Building a superpotential for a hollow Gaussian well in two dimensions, one function at a time

In the continuum in two dimensions, H = −∇² + V(r) (ħ = 1, mass ½), with V(r) = −60r²e^(−r²). Bound the lowest level E with m = 0 and with |m| = 2 by factorizing H. Errors are relative to the binding energy.

Bounds are rounded outwards (lower ones down, upper ones up). Errors come from the printed numbers, unless stated otherwise.

For m = 0 and any φ(r), let A = d/dr − 1/(2r) + φ. On reduced radial functions H = A†A + L, where L = V + φ′ + φ/r − φ², so E ≥ inf L (Barta), as A†A ≥ 0. If the solution of Au = 0 has a finite norm and energy, it gives the upper bound ⟨L⟩. Maximizing inf L is a convex problem. Of 27 candidate terms, each step adds the one that does best and can be rounded and proved in interval arithmetic, with near ties going to the shorter formula. A few of the others, picked by rank, are compared with it, using unrounded and uncertified optima. The tables give each step's bounds, L at a few radii, and the time to round and prove the lower bound. Errors are measured from the middle of the node count's interval.

1. Alone, r e^(−4r²) leaves an error of 29%. Using r/√(25 + r²) instead would make it about the same, and using r/(25 + r²) instead would make it about the same. With φ = −10r e^(−4r²), L = −60r²e^(−r²) − 20e^(−4r²) + 80r²e^(−4r²) − 100r²e^(−8r²) ≥ −21.2, tightest at r ≈ 1.1.
2. Adding r/√(25 + r²) removes 21% of the error. That gain would be 97% as large with r/(25 + r²), 45% with 1/(5 + r) and under 1% with 1/r. With φ = −10r e^(−4r²) + 4r/√(25 + r²), L = 8/√(25 + r²) − 16r²/(25 + r²) − 4r²/(25 + r²)^(3/2) − 60r²e^(−r²) − 20e^(−4r²) + 80r²e^(−4r²) + 80r²e^(−4r²)/√(25 + r²) − 100r²e^(−8r²) ≥ −20.2, tightest at r ≈ 1.1. Here u = √r exp(−4√(25 + r²) − 1.25e^(−4r²)).
3. Adding r e^(−2r) removes 5.3% of the error. That gain would be 69% as large with r/(0.25 + r²), 1.0% with 1/√r and under 1% with 1/r. With φ = −7r e^(−4r²) + 4r/√(25 + r²) − 3r e^(−2r), L = 8/√(25 + r²) − 16r²/(25 + r²) − 4r²/(25 + r²)^(3/2) − 6e^(−2r) + 6r e^(−2r) + 24r²e^(−2r)/√(25 + r²) − 9r²e^(−4r) − 60r²e^(−r²) − 14e^(−4r²) + 56r²e^(−4r²) + 56r²e^(−4r²)/√(25 + r²) − 42r²e^(−2r(1 + 2r)) − 49r²e^(−8r²) ≥ −20, tightest at r ≈ 1.0.
4. Adding r/√(0.04 + r²) removes 95% of the error. That gain would be 92% as large with a constant. With φ = 0.4r e^(−4r²) − 9r/√(25 + r²) − 49.4r e^(−2r) + 9.074r/√(0.04 + r²), φ′ = 0.4(1 − 8r²)e^(−4r²) − 225/(25 + r²)^(3/2) + 49.4(2r − 1)e^(−2r) + 45.37/(1 + 25r²)^(3/2) and L ≥ −16.61, tightest at r ≈ 0.62 and 1.2.

A validated node count gives −16.4334 < E < −16.4333.
step | lower | error | upper | error | L(0.2) | L(0.71) | L(1) | L(1.3) | L(2) | time
1 | −21.2 | 29% | u ∉ L² | – | −19.5 | −16.5 | −21.0 | −18.6 | −4.4 | 10 ms
2 | −20.2 | 23% | −14.9 | 9.3% | −17.4 | −14.1 | −19.8 | −18.1 | −5.2 | 40 ms
3 | −20 | 22% | −14.2 | 14% | −16.0 | −15.6 | −19.8 | −17.5 | −4.8 | 80 ms
4 | −16.61 | 1.1% | −16.409 | 0.15% | −10.44 | −16.57 | −16.55 | −16.57 | −16.17 | 0.1 s

Refitting without one term multiplies the final unrounded error by 1.1 (r e^(−4r²)), 7.2 (r/√(25 + r²)), 21 (r e^(−2r)) and 19 (r/√(0.04 + r²)). At step 4 the dual optimum (uncertified), the lowest-energy distribution that these terms can't rule out, puts probabilities 0.330, 0.646 and 0.024 at r ≈ 0.625, 1.17 and 2.50. Its ⟨r⟩ ≈ 1.02 and ⟨V⟩ ≈ −18.7 compare with the true 1.03 and −18.7.

For |m| = 2, L = V + φ′ + 5φ/r − φ².

1. Alone, r e^(−0.04r²) leaves an error of 22%. Using r e^(−0.2r) instead would make it 1.1 times as large, and using r/(25 + r²) instead would make it 1.2 times as large. With φ = 2r e^(−0.04r²), L = 12e^(−0.04r²) − 0.16r²e^(−0.04r²) − 4r²e^(−0.08r²) − 60r²e^(−r²) ≥ −14.8, tightest at r ≈ 1.1.
2. Adding r e^(−4r²) removes 11% of the error. That gain would be 87% as large with r e^(−0.2r). With φ = 2.1r e^(−0.04r²) − 4r e^(−4r²), L = 12.6e^(−0.04r²) − 0.168r²e^(−0.04r²) − 4.41r²e^(−0.08r²) − 60r²e^(−r²) − 24e^(−4r²) + 32r²e^(−4r²) + 16.8r²e^(−4.04r²) − 16r²e^(−8r²) ≥ −14.5, tightest at r ≈ 1.1 and 3.9.
3. Adding e^(−5r) removes 8.4% of the error. That gain would be 103% as large with r e^(−0.2r) (a longer formula, which leaves nearly the same error). With φ = 2.09r e^(−0.04r²) − 15r e^(−4r²) + 20e^(−5r), L = 12.54e^(−0.04r²) − 0.1672r²e^(−0.04r²) − 4.3681r²e^(−0.08r²) + 100e^(−5r)/r − 100e^(−5r) − 83.6r e^(−r(5 + 0.04r)) − 60r²e^(−r²) − 400e^(−10r) − 90e^(−4r²) + 120r²e^(−4r²) + 62.7r²e^(−4.04r²) + 600r e^(−r(5 + 4r)) − 225r²e^(−8r²) ≥ −14.3, tightest at r ≈ 1.2 and 3.9.

A validated node count gives −12.12 < E < −12.11.
step | lower | error | upper | error | L(0.5) | L(0.87) | L(1.2) | L(1.5) | L(2) | time
1 | −14.8 | 22% | u ∉ L² | – | −0.8 | −12.6 | −14.5 | −11.1 | −6.3 | 9 ms
2 | −14.5 | 20% | u ∉ L² | – | −5.2 | −11.8 | −14.3 | −11.3 | −7.0 | 30 ms
3 | −14.3 | 18% | u ∉ L² | – | −13.2 | −11.0 | −14.2 | −11.4 | −7.0 | 60 ms

At step 3 the dual optimum (uncertified), the lowest-energy distribution that these terms can't rule out, puts probabilities 0.021, 0.938 and 0.041 at r ≈ 0.440, 1.16 and 3.96. Its ⟨r⟩ ≈ 1.26 and ⟨V⟩ ≈ −19.9 compare with the true 1.18 and −18.5.